Ground-state bootstrap of a double well coupled to a harmonic mode

On the whole of ℝ², with ħ = 1, H = ½(p_x² + p_y²) + V and
  V = 0.5(x² − 1)² + (y − x²/4)².
Bound the ground energy E₀ on both sides.

Bounds, including derived ones, are rounded outwards (lower ones down, upper ones up). Widths, growth factors and percentages come from the printed numbers, and keep two significant digits.

Expanded, V = 0.5625x⁴ − 0.5x²y − x² + y² + 0.5. The ground state is invariant under x → −x. The partial derivatives of V are
  V_x = 2.25x³ − xy − 2x
  V_y = −0.5x² + 2y
Stationarity, ⟨[H, O]⟩ = 0, gives
  O = xp_x: ⟨p_x²⟩ = 2.25⟨x⁴⟩ − ⟨x²y⟩ − 2⟨x²⟩
  O = yp_y: ⟨p_y²⟩ = −0.5⟨x²y⟩ + 2⟨y²⟩
  O = p_y: −0.5⟨x²⟩ + 2⟨y⟩ = 0
So E₀ = ⟨ε⟩, with ε = 1.6875x⁴ − 1.25x²y − 2x² + 2y² + 0.5.

Every state has ⟨O†O⟩ ≥ 0, and the ground state also has ⟨O†[H, O]⟩ ≥ 0, as O cannot lower its energy. For O = ∂_x + W, with a polynomial W, these are ⟨P⟩ ≥ 0 and ⟨N⟩ ≥ 0, where
  P = xV_x + W² − W_x, N = ½V_xx − 2WV_x + 0.5|∇W|², and likewise in the other variables.

From below:
  O = ∂_x + 0.5x: P₁ = 2.25x⁴ − x²y − 1.75x² − 0.5
  O = ∂_y + 1.4y − 0.4x²: P₂ = 0.16x⁴ − 1.62x²y + 3.96y² − 1.4
  ε − 0.5P₁ − 0.5P₂ = 0.4825x⁴ + 0.06x²y − 1.125x² + 0.02y² + 1.45
This equals 0.71 + vᵀGv, where the positive pivots of G's Gaussian elimination show that it is a sum of squares:
  v = (y, x², 1), G = [0.02, 0.03, 0; 0.03, 0.4825, −0.5625; 0, −0.5625, 0.74], pivots ≈ 0.020, 0.44, 0.017
Hence E₀ ≥ 0.71.

From above:
  O = ∂_x + 2.4x: N₃ = −10.8x⁴ + 4.8x²y + 12.975x² − 0.5y + 1.88
  O = ∂_y + 1.4y: N₄ = 1.4x²y − 5.6y² + 1.98
  −ε − 0.16N₃ − 0.36N₄ − 0.04V_y = 0.0405x⁴ − 0.022x²y − 0.056x² + 0.016y² − 1.5136
This equals −1.546 + vᵀGv:
  v = (y, x², 1), G = [0.016, −0.011, 0; −0.011, 0.0405, −0.028; 0, −0.028, 0.0324], pivots ≈ 0.016, 0.033, 0.0086
Hence E₀ ≤ 1.546.

Give weight 1 to x and weight 2 to y and each momentum. Both conditions, for all O up to a total weight, and stationarity, for products of two such O, form a semidefinite program in the moments. Its least and greatest ⟨H⟩ bound E₀, and its duals are checked exactly. The width between the bounds is relative to the zero-point energy, E₀ − min V ≈ 1.29.

constraints | free moments | lower | upper | width | seconds
⟨V⟩ with position moments only | 5 | 0 | none | — | 0.02
weight 2, without ⟨O†[H, O]⟩ ≥ 0 | 4 | 0.82 | none | — | 0.02
weight 2 (6 operators) | 4 | 0.82 | 1.52 | 0.54 | 0.05
weight 3 (10 operators) | 8 | 1.279 | 1.43 | 0.12 | 0.05
weight 4 (20 operators) | 13 | 1.294692 | 1.29491 | 1.7×10⁻⁴ | 0.1
weight 5 (30 operators) | 22 | 1.29472862 | 1.29472933 | 5.5×10⁻⁷ | 0.2
weight 6 (50 operators) | 29 | 1.29472902 | 1.29472903 | 7.8×10⁻⁹ | 0.7

Trial states give E₀ ≤ 1.306 (Hartree product) and E₀ ≤ 1.29472903 (44 oscillator states a variable). The bootstrap's upper bound passes the first at weight 4.

With constraints left out at weight 4, each bound's distance from the opposite end of the best interval, [1.29472902, 1.29472903], grows by the factor in brackets:

restriction | lower | upper
no product of two momenta | 1.2934 (×36) | 1.2997 (×27)
no O above weight 2 mixes variables | 1.2870 (×210) | 1.345 (×280)
⟨O†O⟩ only without momenta | 0.86 (×12000) | 1.377 (×450)
⟨O†[H, O]⟩ ≥ 0 only to weight 3, stationarity kept | 1.2909 (×100) | 1.43 (×750)
no O of weight 4 acts on x | 1.280 (×400) | 1.43 (×750)

The same constraints bound other means. The further columns are uncertified.

mean of | certified at weight 4 | a loose optimum at weight 2, without ⟨O†[H, O]⟩ ≥ 0 | Hartree product state
y | [0.14713, 0.14720] | 0.28 | 0.14
x² | [0.58854, 0.58879] | 1.10 | 0.58
y² | [0.38257, 0.38259] | 0.43 | 0.37
x²y² | [0.24278, 0.24290] | not fixed | 0.22
x⁴ | [0.81092, 0.81137] | 1.22 | 0.78
p_x² | [0.51805, 0.51850] | 0.23 | 0.52

O = x + 0.11xy − 0.1x³ has zero mean, ⟨O[H, O]⟩ ≤ 0.3778 and ⟨O²⟩ ≥ 0.4689, so E₁ − E₀ ≤ 0.806 (diagonalization gives 0.800). A Gaussian with variances 0.48 and 0.35, centred at (0, 0.12), gives E₀ ≤ 1.3620, above the best upper bound by 5.2% of the zero-point energy. The harmonic approximation min V + ½Σω, with min V ≈ 0 and ω ≈ 1.28, 2.20, gives 1.74, which is provably too high.